Contact forces on a line: energy bounds for AAABC with masses 2 : 3 : 1

Particles on a continuous line, at zero total momentum, have H = Σpᵢ²/2mᵢ − Σgᵢⱼ δ(xᵢ − xⱼ), with ħ = 1, masses m_A = 2, m_B = 3 and m_C = 1, and couplings g_AA = 3, g_AB = 2, g_AC = 0 and g_BC = 1. Like particles are bosons. Bound the bottom E of the spectrum of AAABC, and test its stability.

Bounds given as decimals are rounded outwards (lower ones down, upper ones up), and decimal values of ε down. Percentages come from the printed numbers.

Pairs. If the kinetic energy is shared out as Σaᵢⱼpᵢⱼ², with pᵢⱼ conjugate to xᵢ − xⱼ, each attractive pair contributes at least −g²/4a. With μ the reduced mass, the naive a = 1/(8μ) drops the pairs' overall motion, and Hall and Post's a = (mᵢ + mⱼ)/(2μΣm) does not. Their optimized version also mixes spectators' momenta into each pᵢⱼ (particles are numbered alphabetically). Percentages are gaps to the best upper bound, relative to its size.
The attractive pairs AA, AB and BC get a = (1/8, 5/48, 1/6) and E ≥ 3 × (−18) + 3 × (−48/5) − 3/2 = −843/10 (144%), or a = (1/5, 5/24, 4/15) and E ≥ 3 × (−45/4) + 3 × (−24/5) − 15/16 = −3927/80 (42%). With p₁₂ = (p₁ − p₂)/2, p₁₄ = (p₁ − p₄)/2 − (1/14)p₅ and p₄₅ = (p₄ − p₅)/2 + (65/133)(p₁ + p₂ + p₃), the shares can be a = (0.27084, 0.18744, 0.54313), rounded down, and E ≥ −41.39 (20%).

Orderings. Cut space into the orderings of the particles, and split each contact's g into shares y and y′ for the two orderings that meet there. In one ordering, give the particles numbers u that step up by y from left to right. Completing the squares |∂ᵢΨ + 2mᵢuᵢΨ|², with Σmu shifted to 0, absorbs those shares and leaves the energy ε = −2[Σmu² − (Σmu)²/Σm], so E ≥ min ε. One choice is y = g/2. Another is Barta's, 2mᵢuᵢ = −∂ᵢ ln ψ for ψ = exp(−Σκᵢⱼ|xᵢ − xⱼ|) with κ = μg, and then ε is ψ's local energy. Mirror images are counted together.
Here κ = 3 (AA), 12/5 (AB), 0 (AC) and 3/4 (BC).
ordering | ε for y = g/2 | 2mu from ψ | its ε
AAABC | −1029/20 | −42/5, −12/5, 18/5, 129/20, 3/4 | −29.54
AAACB | −141/4 | −42/5, −12/5, 18/5, −3/4, 159/20 | −33.14
AABAC | −159/5 | −42/5, −12/5, 33/20, 42/5, 3/4 | −37.46
AABCA | −489/20 | −42/5, −12/5, 33/20, 3/4, 42/5 | −37.46
AACAB | −15 | −42/5, −12/5, −3/4, 18/5, 159/20 | −33.14
AACBA | −381/20 | −42/5, −12/5, −3/4, 63/20, 42/5 | −38.66
ABAAC | −137/4 | −42/5, −63/20, 12/5, 42/5, 3/4 | −38.66
ABACA | −61/5 | −42/5, −63/20, 12/5, 3/4, 42/5 | −38.66
ACAAB | −489/20 | −42/5, −3/4, −12/5, 18/5, 159/20 | −33.14
BAAAC | −264/5 | −159/20, −18/5, 12/5, 42/5, 3/4 | −33.14
Halving is limited by BAAAC, where u = (0, 1, 5/2, 4, 4) and E ≥ −2[125/2 − 19²/10] = −264/5 (53%). Barta's choice is limited by AACBA, and gives E ≥ −38.66 (12%).

Best shares. Maximizing min ε, with y + y′ ≥ g at each contact, is a convex problem, whose solution is rounded here. The last column compares its multipliers with the orderings' probabilities in the best one-term trial state, each rounded so that they add up to 1.
ordering | y | ε | probability
AAABC | 1.5, 1.5, 0.503, −0.748 | −34.67 | 0.215 / 0.234
AAACB | 1.5, 1.5, −1.225, 1.748 | −34.66 | 0.027 / 0.025
AABAC | 1.5, 0.994, 1.497, −1.479 | −34.66 | 0.223 / 0.211
AABCA | 1.5, 0.867, 0.176, 1.479 | −34.66 | 0.024 / 0.022
AACAB | 1.5, 0.244, 1.225, 0.565 | −34.68 | 0.018 / 0.018
AACBA | 1.5, 0.224, 0.824, 1.435 | −34.67 | 0.019 / 0.018
ABAAC | 1.483, 1.006, 1.5, −1.606 | −34.67 | 0.221 / 0.211
ABACA | 1.438, 1.133, −0.224, 1.606 | −34.68 | 0.023 / 0.022
ACAAB | 1.703, −0.244, 1.5, 0.562 | −34.67 | 0.021 / 0.023
BAAAC | 0.517, 1.5, 1.5, −1.703 | −34.67 | 0.209 / 0.216
So E ≥ −34.68, and with six decimals in y, E ≥ −34.666 (0.20%, 0.1 s).

Upper bounds. The state exp(−Σ c × gap between neighbours) is continuous if each rate c depends only on the two groups that the gap separates, and an ordering then has weight Π1/c, as does its mirror image.
Barta's ψ has c = 42/5 (A|AABC), 159/20 (B|AAAC), 3/4 (C|AAAB), 54/5 (AA|ABC), 231/20 (AB|AAC), 183/20 (AC|AAB) and 36/5 (BC|AAA), and the weighted mean of its unrounded ε gives E ≤ −34.43. Rates (8.4, 8.2, 0.88, 11, 11, 9, 8.1) give −34.505, and a sum of six such terms gives −34.596 (5.6 s).

Result. The same method bounds the fragments, whose energies are the break-up thresholds. For the whole cluster, −34.666 ≤ E ≤ −34.596. The thresholds obey E(AAAB) ≥ −34.227, E(AAA) + E(BC) ≥ −18.375, E(AAAC) ≥ −18.001 and E(AABC) ≥ −12.741, and the rest are no lower than the last, so AAABC is stable by at least 0.36.